A quantum dot of 23 unit cubes in three layers

Layer 1:
· · · ·
A B C D
E F G H
· · · ·

Layer 2:
· I · ·
J K L M
N O P Q
R · · ·

Layer 3:
· S · ·
· T U ·
· V W ·
· · · ·

Layers are stacked along z, with x to the right and y up the page. Bound the lowest eigenvalue λ of the continuum −∇² in the union of A to W, with ψ = 0 on its surface. Which shared faces matter most to the lower bound?

Bounds are rounded outwards (lower ones down, upper ones up). Gaps and losses come from the printed bounds.

Enlarging the dot lowers λ, so the enclosing 4×4×3 box gives λ ≥ π²(1/16 + 1/16 + 1/9) ≥ 2.330. The ball of the same volume 23, with a radius just under 1.7642, lies lower too (Faber–Krahn), so λ ≥ π²/1.7642² ≥ 3.171. Along a wall-to-wall chord of length ℓ, the kinetic energy is at least π²/ℓ² per unit probability. Summed over the axis-parallel chords through a point, 1/ℓ² is 1/16 + 1/9 + 1/9 = 41/144 in K and O; 1/16 + 1/9 + 1/4 = 61/144 in B, C, F, G, J, L, N and P; 1/9 + 1/9 + 1/4 = 17/36 in T and V; 1/16 + 1/4 + 1/4 = 9/16 in A, D, E, H, M and Q; 1/9 + 1/4 + 1/4 = 11/18 in U and W; 1/9 + 1/4 + 1 = 49/36 in I and S; and no less in R. So λ ≥ 41π²/144 ≥ 2.810.

A plane section, which costs at least its own lowest level (certified separately), can replace two of the chords. Each cube then pays for its section and for the chord normal to it.

normal | sections and their lower bounds | a cheapest cube | λ ≥
x | BFIKOSTV 2.72; CGLPUW 3.56; AEJNR 4.69; DHMQ 4.93 | B: 2.72 + π²/16 | 3.33
y | ABCDJKLMTU, EFGHNOPQVW 2.28; IS 12.33; R 19.73 | J: 2.28 + π²/9 | 3.37
z | IJKLMNOPQR 2.84; ABCDEFGH 3.08; STUVW 4.69 | K: 2.84 + π²/9 | 3.93

The inscribed 4×2×2 box ABCDEFGHJKLMNOPQ gives λ ≤ 9π²/16 ≤ 5.552. A better trial state mixes the normalized ground states of three boxes, each extended by zero: u₁ on ABCDEFGHJKLMNOPQ (4×2×2, level 5.552), u₂ on BCFGKLOPTUVW (2×2×3, level 6.032) and u₃ on IKOSTV (1×3×2, level 13.44). Where they overlap, (∫uᵢuⱼ, ∫∇uᵢ·∇uⱼ) is (0.687, 2.88) for u₁u₂; (0.149, −0.112) for u₁u₃; (0.394, 1.84) for u₂u₃. These are rounded to the safe side, and ψ = 10u₁ + 6u₂ + u₃ has ∫ψ² ≥ 227.148 and ∫|∇ψ|² ≤ 1151.232, so λ ≤ 5.069.

Hersch's method gives each shared face its own number p, and adds p∫ψ² over that face to the energy on one side and −p∫ψ² on the other, which changes nothing in total. Each cube then separates into intervals with these Robin coefficients at their ends (∞ at walls), and λ is at least the lowest cube's level. The table gives each interval's two coefficients and its ground state, with rounded constants and coordinates measured within the cube, and adds up the exact levels, each rounded down.

cube | x ends: ground state | y | z | level ≥
A | (∞, −0.8): sin(0.759x) | (0, ∞): cos(πy/2) | (∞, −0.5): sin(1.17z) | 0.57 + 2.46 + 1.35 = 4.38
B | (0.8, 0.1): cos(0.863x − 0.75) | (0.2, ∞): sin(1.69(1−y)) | (∞, −0.7): sin(0.921z) | 0.74 + 2.85 + 0.84 = 4.43
C | (−0.1, 0.8): cos(0.707x + 0.14) | (0.1, ∞): sin(1.63(1−y)) | (∞, −0.5): sin(1.17z) | 0.49 + 2.66 + 1.35 = 4.50
D | (−0.8, ∞): sin(0.759(1−x)) | (−0.1, ∞): sin(1.50(1−y)) | (∞, −0.4): sin(1.26z) | 0.57 + 2.26 + 1.59 = 4.42
E | (∞, −0.8): sin(0.759x) | (∞, 0): sin(πy/2) | (∞, −0.5): sin(1.17z) | 0.57 + 2.46 + 1.35 = 4.38
F | (0.8, 0.1): cos(0.863x − 0.75) | (∞, −0.2): sin(1.43y) | (∞, −0.4): sin(1.26z) | 0.74 + 2.05 + 1.59 = 4.38
G | (−0.1, 0.9): cos(0.746x + 0.13) | (∞, −0.1): sin(1.50y) | (∞, −0.4): sin(1.26z) | 0.55 + 2.26 + 1.59 = 4.40
H | (−0.9, ∞): sin(0.542(1−x)) | (∞, 0.1): sin(1.63y) | (∞, −0.4): sin(1.26z) | 0.29 + 2.66 + 1.59 = 4.54
I | (∞, ∞): sin(πx) | (−3.1, ∞): sinh(3.09(1−y)) | (∞, 1.1): sin(2.06z) | 9.86 − 9.54 + 4.24 = 4.56
J | (∞, −1.6): sinh(1.43x) | (0.3, ∞): sin(1.74(1−y)) | (0.5, ∞): sin(1.84(1−z)) | −2.04 + 3.03 + 3.37 = 4.36
K | (1.6, 0.3): cos(1.18x − 0.93) | (0, 3.1): cos(1.20y) | (0.7, 1.1): cos(1.24z − 0.51) | 1.39 + 1.44 + 1.53 = 4.36
L | (−0.3, 1.4): sin(0.702(1−x) + 0.46) | (0.1, ∞): sin(1.63(1−y)) | (0.5, 0.9): cos(1.11z − 0.42) | 0.49 + 2.66 + 1.22 = 4.37
M | (−1.4, ∞): sinh(1.14(1−x)) | (0, ∞): cos(πy/2) | (0.4, ∞): sin(1.79(1−z)) | −1.31 + 2.46 + 3.20 = 4.35
N | (∞, −1): x | (3.9, −0.3): sin(1.03y + 0.26) | (0.5, ∞): sin(1.84(1−z)) | 1.05 + 3.37 = 4.42
O | (1, 0): cos(0.860(1−x)) | (∞, 0): sin(πy/2) | (0.4, 1.1): cos(1.12z − 0.34) | 0.74 + 2.46 + 1.25 = 4.45
P | (0, 1.4): cos(0.967x) | (∞, −0.1): sin(1.50y) | (0.4, 1): cos(1.09z − 0.35) | 0.93 + 2.26 + 1.19 = 4.38
Q | (−1.4, ∞): sinh(1.14(1−x)) | (∞, 0): sin(πy/2) | (0.4, ∞): sin(1.79(1−z)) | −1.31 + 2.46 + 3.20 = 4.35
R | (∞, ∞): sin(πx) | (∞, −3.9): sinh(3.90y) | (∞, ∞): sin(πz) | 9.86 − 15.19 + 9.86 = 4.53
S | (∞, ∞): sin(πx) | (−2.3, ∞): sinh(2.25(1−y)) | (−1.1, ∞): sinh(0.553(1−z)) | 9.86 − 5.06 − 0.31 = 4.49
T | (∞, 0.4): sin(1.79x) | (0.2, 2.3): sin(1.24(1−y) + 0.49) | (−1.1, ∞): sinh(0.553(1−z)) | 3.20 + 1.53 − 0.31 = 4.42
U | (−0.4, ∞): sin(1.26(1−x)) | (0.1, ∞): sin(1.63(1−y)) | (−0.9, ∞): sin(0.542(1−z)) | 1.59 + 2.66 + 0.29 = 4.54
V | (∞, 0.1): sin(1.63x) | (∞, −0.2): sin(1.43y) | (−1.1, ∞): sinh(0.553(1−z)) | 2.66 + 2.05 − 0.31 = 4.40
W | (−0.1, ∞): sin(1.50(1−x)) | (∞, −0.1): sin(1.50y) | (−1, ∞): (1−z) | 2.26 + 2.26 = 4.52

Hence λ ≥ 4.35, set by M and Q, which beats the planes' 3.93. Subdividing tightens this. Each row below uses the optimal p on its grid for the lower bound, and Rayleigh–Ritz with piecewise triquadratic functions for the upper one. Graded parts grow as 1:3:5 from both ends.

parts per side | numbers p | functions | lower | upper | gap/upper | time
1 | 40 | 89 | 4.42 | 4.71 | 6.2% | 10 ms
2 equal | 436 | 1051 | 4.51 | 4.66 | 3.2% | 80 ms
4 equal | 3952 | 10007 | 4.576 | 4.646 | 1.5% | 1.5 s
4 graded | 3952 | 10007 | 4.592 | 4.642 | 1.1% | 1.6 s
6 graded | 13860 | 35699 | 4.614 | 4.639 | 0.54% | 19 s

The undivided cubes give 4.424 with optimal p. Here one face at a time is held at p = 0, a plain Neumann cut, and the others are re-optimized.

face | size of its best p | λ ≥ | loss
I–K | 3.14 | 4.112 | 0.312
J–K | 1.56 | 4.242 | 0.182
K–T | 1.06 | 4.297 | 0.127
P–Q | 1.42 | 4.333 | 0.091
L–M | 1.39 | 4.339 | 0.085
O–V | 1.10 | 4.339 | 0.085
N–O | 1.09 | 4.348 | 0.076
L–U | 1.00 | 4.350 | 0.074
P–W | 1.04 | 4.352 | 0.072
B–K | 0.66 | 4.356 | 0.068
S–T | 2.28 | 4.377 | 0.047
N–R | 3.92 | 4.386 | 0.038
C–L | 0.49 | 4.396 | 0.028
F–O | 0.43 | 4.401 | 0.023

No other face costs more than the last row. The largest p, 3.92 at N–R, isn't the most needed: its two cubes hold 1.8% of the best trial state, and those of I–K hold 16%.